The spin of four strongly repelling electrons on a hexagonal antiprism

The 12 sites have one orbital each, and the 24 bonds are 1–2–…–12, 1–3, 1–11, 1–12, 2–4, 2–12, 3–5, 4–6, 5–7, 6–8, 7–9, 8–10, 9–11 and 10–12. The Hamiltonian is H = −t Σ hᵢⱼ + U Σ nᵢ↑nᵢ↓, where hᵢⱼ = Σσ (c†ᵢσ cⱼσ + h.c.) hops along a bond. Here t = 1, so energies are in units of t.

This finite Hubbard model holds four electrons, and E(S) is its lowest energy with total spin S. Which spin does the ground state have at large U, and from which U on can that be proved?

Each U that suffices for the proof is rounded up, as are bounds marked ≤. Ratios come from the printed numbers.

The one-electron levels are −4, −2.73205 (twice), 0 (three times), 0.73205 (twice) and 2 (four times). The fully polarized state fills the lowest four, for an energy of −9.4641 at any U. Let T be the hopping, P project on states with no doubly occupied site, and Q = 1 − P. At U = ∞ only PTP is left.

S | multiplets in P | in Q | lowest of T | lowest of PTP
0 | 990 | 726 | −13.4641 | −10.9039
1 | 1485 | 660 | −13.4641 | −11.3669
2 | 495 | 0 | −9.4641 | −9.4641

The triplet wins at U = ∞, and since that state feels no repulsion, its energy E* ≈ −11.3669 is an upper bound at every U. For another spin, let γ be the height of PTP above E*, and κ the depth of T below E*, so that Q(H − E*)Q ≥ U − κ. With B = QTP, the Schur complement shows that this spin lies above E* once U > κ + ‖B(PTP − E*)⁻¹B†‖, and more crudely once U > κ + ‖B‖²/γ. For S = 0 the crude value is about 2.0972 + 30.33/0.4630. Keeping all of QHQ gives the exact U at which the spin passes E*. Each value is rounded up and verified (4.5 s in all), and covers every larger U. S = 2 has no states in Q, and stays above E*.

S | κ | γ | ‖B‖² | U that suffices: crude | with the resolvent | with all of QHQ
0 | 2.0972 | 0.4630 | 30.33 | 67.7 | 36.7 | 29.1

So the ground state is a triplet for every U ≥ 29.1. The crude test asks for 2.3 times that, and the resolvent for 1.26 times. The triplet's own energy is lower at finite U, and an upper bound found at one U holds for all smaller U. Using it in place of E* extends the proof a step at a time.

from U | E(1) ≤ | first other spin to reach it | proved down to U
29.1 | −11.7585 | 0 | 13.3
13.3 | −12.0908 | 0 | 7.95
7.95 | −12.3700 | 0 | 5.25
5.25 | −12.6020 | 0 | 3.65
3.65 | −12.7903 | 0 | 2.61
2.61 | −12.9414 | 0 | 1.9
1.9 | −13.0608 | 0 | 1.4
1.4 | −13.1542 | 0 | 1.04

Together these prove S = 1 for all U ≥ 1.04, where we stop. Uncertified values of E(S) − E*, for the spins that depend on U, are:

U | S = 0 | S = 1
1 | −1.796 | −1.868
2 | −1.550 | −1.676
5 | −1.035 | −1.262
10 | −0.570 | −0.875
20 | −0.166 | −0.533
50 | 0.177 | −0.242
100 | 0.313 | −0.127

Other electron numbers N < 12 go the same way, where no spin has over 2600 multiplets. Each other spin listed has no states in Q, and so stays above E* at every U.

N | E* | other S | κ | γ
2 | −7.4897 (S = 0) | 1 | −0.7577 | 0.7577
3 | −9.5684 (S = 1/2) | 3/2 | −0.1043 | 0.1043